A moment bootstrap for the extended Hubbard model on the diamond-decorated square lattice at n = 1

Spin-½ electrons move on an infinite two-dimensional lattice with sites A, B, C, D and E in each cell. Each cell's bonds, with the far end's cell offset in brackets, are A–B, A–C, A–D, A–E, B–A(1,0), C–A(1,0), D–A(0,1), E–A(0,1). Coordination numbers are 8 for A, and 2 for B, C, D and E.

  H = Σ_bonds [−t T_ij + V q_i q_j] + Σ_sites (U/2) q_i²,

with T_ij = Σ_σ (c†_iσ c_jσ + h.c.) and q_i = n_i − 1. Here t = 1, V = 0.5 and U = 10. There is n = 1 electron per site, and e is the ground-state energy per site. Which families of operators raise the lower bound on e most?

Bounds on e are rounded outwards (lower ones down, upper ones up). Gaps and percentages come from the rounded bounds.

For any operators O_a, the matrix ⟨O_a† O_b⟩ is positive semidefinite. The expectation values (moments) of a ground state averaged over the symmetries of H, particle–hole included, obey this. So the least energy of all symmetric moments that do, and that have the given density, is a lower bound, which a sum of squares certifies. Sites are named by position, so B10 is site B of cell (1,0). The equations of motion
  [c↑(A11), H] = −[c↑(B01) + c↑(C01) + c↑(D10) + c↑(E10) + c↑(B11) + c↑(C11) + c↑(D11) + c↑(E11)] + 10(n↓(A11) − ½) c↑(A11) + 0.5 [q(B01) + q(C01) + q(D10) + q(E10) + q(B11) + q(C11) + q(D11) + q(E11)] c↑(A11),
  [c↑(B00), H] = −[c↑(A00) + c↑(A10)] + 10(n↓(B00) − ½) c↑(B00) + 0.5 [q(A00) + q(A10)] c↑(B00)
suggest which O to try.

Positive density matrices on single bonds, kept throughout, give e ≥ −1.7276. At that optimum the amplitudes g = ⟨c†_i↑ c_j↑⟩ around site A have Σg² = 8 × 0.418² ≈ 1.398, above Pauli's limit ⟨n↑⟩(1 − ⟨n↑⟩) = 0.500 × 0.500 ≈ 0.250. Operators are taken from windows: those of radius 0 to 2, counted in bonds, around the sites A00 B00 C00 D00 A10 hold 5, 17 and 28 sites. Taking as O every c_i and c†_i in the largest window gives −0.9669. That optimum has Σg² = 8 × 0.1708² ≈ 0.233. The site is empty, spin up, spin down or doubly occupied with probabilities 0.015, 0.485, 0.485 and 0.015, for which Cauchy–Schwarz allows 0.485(√0.015 + √0.015)² ≈ 0.029, so no state has these moments. Adding b_iσ = (2n_i,−σ − 1)c_iσ gives −0.5285. With windows of radius 0, 1 and 2 this bound is −0.8164, −0.5337 and −0.5285.

Upper bounds come from trial states. Uncorrelated sites, filled at random so as to minimize just the on-site terms, have energy 0. A Hartree–Fock state (local spins up to 0.48, a net spin of 0.30 per site) gives e ≤ −0.3183. Separate strips holding 7/8 of the bonds, in matrix-product states of bond dimension 120, give e ≤ −0.3098. A gap is the distance from a lower bound to −0.3183, relative to the energy 0.3183 gained over the uncorrelated sites.

Each round now tries every remaining family and keeps the best. One-site operators fill the window of radius 2, and the others that of radius 1, which has 18 bonds. Here a pair i, j is a bond; a triple i, j, k is any three connected sites; l is two bonds from i; S is the spin. Adjoints and all spin components are included. The 4-site ρ is the density matrix of the sites A00 B00 C00 A10. A ground state also has ⟨[H, O]⟩ = 0, which is tried for number-conserving O of low degree whose equation needs no new moments. Each entry is the rise of the rounded lower bound, in percent of the distance 0.2102 from −0.5285 to the upper bound, and 0 stands for anything under 0.05.
family | new moments at first | round 1 | round 2 | round 3 | round 4 | round 5 | round 6
{n_i, n_i², S_i, c†_i c_j} | 191 | 0 | 0 | 0 | 0.3 | 0.5 | 0.2
{c_i c_i, c_i c_j} | 70 | 0 | 0 | 0 | 0 | 0 | 0.3
q_i c_j | 96 | 22.4 | 5.9 | 0.7 | kept | kept | kept
S_i c_j | 120 | 54.9 | kept | kept | kept | kept | kept
c†_i c_j c_j | 96 | 1.5 | 0.2 | 0.2 | 0.9 | 1.0 | kept
S_i S_j | 60 | 0 | 0 | 0 | 0 | 0 | 0
c_i c_j c_k | 230 | 0 | 0 | 0 | 3.4 | kept | kept
S_i S_l | 279 | 0 | 0 | 0 | 0 | 0 | 0
4-site ρ | 156 | 30.3 | 12.2 | kept | kept | kept | kept
⟨[H, O]⟩ = 0 | 0 | no equations | no equations | no equations | 0 | 0 | 0.5
Once q_i c_j is in, the gain from c_i c_j c_k grows from 0% to 3.4%. Once q_i c_j is in, the gain from c†_i c_j c_j grows from 0.2% to 0.9%. Most of what q_i c_j offered in round 1 is also supplied by S_i c_j.

In the ladder each row adds to those above it. The last columns are some uncertified means at one optimum. Sums and limits use their unrounded values.
added | moments | largest matrix | seconds for this solve alone | lower bound | gap | q_i² on A | q_i² on B, C, D and E | T_ij | q_i q_j | S_i·S_j | Σg² | its Cauchy–Schwarz limit
bonds only | 8 | 4 | <0.1 | −1.7276 | 443% | 0.226 | 0.226 | 1.672 | −0.226 | −0.581 | 1.398 | 0.175
c_i | 15 | 28 | <0.1 | −0.9669 | 204% | 0.030 | 0.030 | 0.683 | −0.030 | −0.727 | 0.233 | 0.029
b_i | 42 | 56 | <0.1 | −0.5285 | 66% | 0.178 | 0.044 | 0.530 | −0.044 | −0.452 | 0.140 | 0.146
S_i c_j | 162 | 92 | 0.2 | −0.4132 | 30% | 0.163 | 0.050 | 0.466 | −0.040 | −0.267 | 0.108 | 0.137
4-site ρ | 308 | 92 | 0.3 | −0.3876 | 22% | 0.156 | 0.046 | 0.445 | −0.022 | −0.250 | 0.099 | 0.132
q_i c_j | 441 | 128 | 0.7 | −0.3861 | 21% | 0.155 | 0.046 | 0.443 | −0.021 | −0.251 | 0.098 | 0.131
c_i c_j c_k | 631 | 128 | 2 | −0.3790 | 19% | 0.155 | 0.046 | 0.439 | −0.021 | −0.231 | 0.096 | 0.131
c†_i c_j c_j | 810 | 164 | 3 | −0.3769 | 18% | 0.154 | 0.046 | 0.437 | −0.020 | −0.233 | 0.096 | 0.130
⟨[H, O]⟩ = 0 | 810 | 164 | 2 | −0.3758 | 18% | 0.160 | 0.046 | 0.439 | −0.021 | −0.233 | 0.096 | 0.134
all the others at once | 1756 | 168 | 10 | −0.3734 | 17% | 0.159 | 0.046 | 0.436 | −0.020 | −0.234 | 0.095 | 0.133
A spin with eight neighbours has Σ_j S_i·S_j ≥ −2.5. In the row 'S_i c_j', site A holds a spin with probability 0.836, which allows −2.090, yet the sum is −2.132. The later rows respect this to 0.01 at that site.

From the bound −0.3758 after round 6, leaving out c_i costs 0.0773; b_i costs 0.0654; S_i c_j costs 0.0360; q_i c_j costs 0.0113; c_i c_j c_k costs 0.0074; 4-site ρ costs 0.0032; c†_i c_j c_j costs 0.0032; ⟨[H, O]⟩ = 0 costs 0.0011.

The gap 0.0551 of the best bound splits among the terms of H by the difference of their uncertified means:
term | coefficient per site | mean in the bound | in the best trial state | part of the gap
q_i² on A | 1 | 0.15858 | 0.14435 | −0.014
q_i² on B, C, D and E | 4 | 0.04552 | 0.03839 | −0.029
T_ij | −1.6 | 0.43641 | 0.37633 | 0.096
q_i q_j | 0.8 | −0.01970 | −0.01770 | 0.002

Result: −0.3734 ≤ e ≤ −0.3183, a gap of 17%.